Ground-space overlaps and the gap of a 5-state chain with a matrix-product ground state

On an infinite chain with the states |0⟩, |1⟩, |2⟩, |3⟩, |4⟩, Ω has amplitudes ⋯A(s₁)A(s₂)⋯, where
A(0) = [[0,0,0], [0,0,0], [1,0,0]]
A(1) = [[0,0,0], [2,0,0], [0,−1,0]]
A(2) = [[0,1,0], [0,0,2], [0,0,0]]
A(3) = [[1,0,0], [0,0,0], [0,0,1]]
A(4) = [[0,0,1], [0,0,0], [0,0,0]]
In H = Σhᵢ, each h projects 2 adjacent sites on the kernel of their density matrix in Ω. Bound the bulk gap Δ.

All bounds are rounded outwards (lower ones down, upper ones up). Percentages come from the printed bounds.

The entries of A(s₁)A(s₂) give the 2-site states that occur in Ω:
(1,1): 2|21⟩ + |33⟩ + |40⟩
(1,2): |32⟩ − |41⟩
(1,3): 2|22⟩ + |34⟩ + |43⟩
(2,1): 2|13⟩ + 2|20⟩
(2,2): 2|12⟩ − 2|21⟩
(2,3): 2|14⟩ + 2|23⟩
(3,1): |03⟩ − 2|11⟩ + |30⟩
(3,2): |02⟩ − |31⟩
(3,3): |04⟩ − 2|12⟩ + |33⟩
They span 9 of 25 dimensions. Products of length 2 span all 3×3 matrices and 3 sites have exactly 9 zero-energy states. So on any longer stretch those differ only by their end indices, and Ω is the infinite chain's only one.

Lower bounds. Let εₘ be the least nonzero level of m consecutive terms with open ends. Terms more than 1 apart commute, so their products are ≥ 0, and ‖h‖ ≤ 1. Squaring the block and adding its translates, as Knabe did, then gives Δ ≥ (mεₘ − 1)/(m − 1), which no length below makes positive. A semidefinite program also looks for a γ for which H² − γH splits into positive m-term pieces and positive distant products, so Δ ≥ γ.
m | largest matrix | εₘ ≥ | unknowns in the program | γ | seconds
2 | 15 | 0.1108 | 19 | fails (≈ −0.72) | 0.05
3 | 65 | 0.1000 | 511 | fails (≈ −0.014) | 0.4
4 | 249 | 0.0979 | – | not run | 0.2

The transfer map E(X) = ΣA(s)XA(s)ᵀ is [[1,1,1], [4,0,4], [1,1,1]] on X₁₁,X₂₂,X₃₃, [[0,2], [−2,0]] on X₁₂,X₂₃ (likewise transposed) and 1 on X₁₃ (likewise transposed). From (x + 2)x(x − 1)²(x − 4)(x² + 4)² = 0 its top eigenvalue is λ = 4, with left eigenvector L = diag(2, 1, 2) and right R = diag(1, 2, 1). The next in modulus is 2.00e^(±0.50πi), so the correlation length is 1.44.

Inner products of n-site ground states are entries of Eⁿ, here block by block:
E²: [[6,2,6], [8,8,8], [6,2,6]]; [[−4,0], [0,−4]]; 1
E³: [[20,12,20], [48,16,48], [20,12,20]]; [[0,−8], [8,0]]; 1
They fix δ = ‖G_XY G_YZ − G_XYZ‖, where G projects on the zero-energy states of adjacent stretches X, Y, Z. Following Fannes, Nachtergaele and Werner, cover the chain by blocks XY of m terms, s = |X| = |Z| sites apart. Each is at least εₘ(1 − G), and those projectors add up to an operator with gap at least 1 − 2δ. Averaging over the s placements gives Δ ≥ (s/m)εₘ(1 − 2δ):
2+1+2 sites: δ ≤ 0.728, no bound
2+2+2 sites: δ ≤ 0.326, Δ ≥ (2/3)·0.1000·0.348 ≥ 0.0232
3+2+3 sites: δ ≤ 0.297, Δ ≥ (3/4)·0.0979·0.406 ≥ 0.0298
Nachtergaele's martingale method instead sorts an excitation by the leftmost site Z at which it leaves the ground space. If YZ has n sites and m terms, X is infinite and δ√n < 1, then Δ ≥ εₘ(1 − δ√n)²/m:
∞+2+1 sites: δ ≤ 0.309, δ√3 ≤ 0.536, Δ ≥ 0.1108·0.464²/2 ≥ 0.0119
∞+3+1 sites: δ ≤ 0.167, δ√4 ≤ 0.334, Δ ≥ 0.1000·0.666²/3 ≥ 0.0147
∞+4+1 sites: δ ≤ 0.0819, δ√5 ≤ 0.184, Δ ≥ 0.0979·0.816²/4 ≥ 0.0162

One site has density matrix [[1,0,0,0,0], [0,4,0,0,0], [0,0,4,0,0], [0,0,0,2,0], [0,0,0,0,1]]/12. A single mode Σₓe^(ikx)(Oₓ − ⟨O⟩)Ω is orthogonal to Ω, so Δ is at most its energy f/S, where f and S are the Fourier sums over all x of ⟨O₀†HOₓ⟩ and of the connected Cₓ = ⟨O₀†Oₓ⟩. The 9 best distinct bounds from the |s⟩⟨t|, with k the best multiple of π/2 or π/3 for each O:
O | ⟨O⟩ | C₀, C₁, C₂ | f | k | S | Δ ≤
|0⟩⟨1| | 0 | 1/3, 0, −1/48 | 167/360 | π/2 | 7/18 | 167/140
|1⟩⟨0| | 0 | 1/12, 0, −1/48 | 1/20 | π/2 | 5/36 | 9/25
|1⟩⟨1| | 1/3 | 2/9, −1/36, −1/144 | 31/180 + (7/180) cos k | π | 1/4 | 8/15
|1⟩⟨2| | 0 | 1/3, −1/12, −1/48 | 91/360 − (7/180) cos k | π | 7/15 | 5/8
|1⟩⟨3| | 0 | 1/6, 0, 1/48 | 101/720 | 0 | 1/5 | 101/144
|1⟩⟨4| | 0 | 1/12, 0, 0 | 13/144 | 0 | 1/12 | 13/12
|3⟩⟨0| | 0 | 1/12, 1/48, 1/192 | 13/144 + (1/72) cos k | 0 | 5/36 | 3/4
|3⟩⟨1| | 0 | 1/3, 0, 1/48 | 25/72 | 0 | 11/30 | 125/132
|3⟩⟨3| | 1/6 | 5/36, 1/72, −1/144 | 13/72 + (1/72) cos k | π/2 | 3/20 | 65/54
Optimizing a plane wave of one tensor that replaces the A's on 1, 2, 3 sites (36, 180, 900 parameters, 4 s) gives Δ ≤ 0.109, 0.0808, 0.0788 at k = π.

So 0.0298 ≤ Δ ≤ 0.0788, a width of 62% of the upper bound. Overlapping blocks reach 38% of the upper bound, and the martingale method 21%.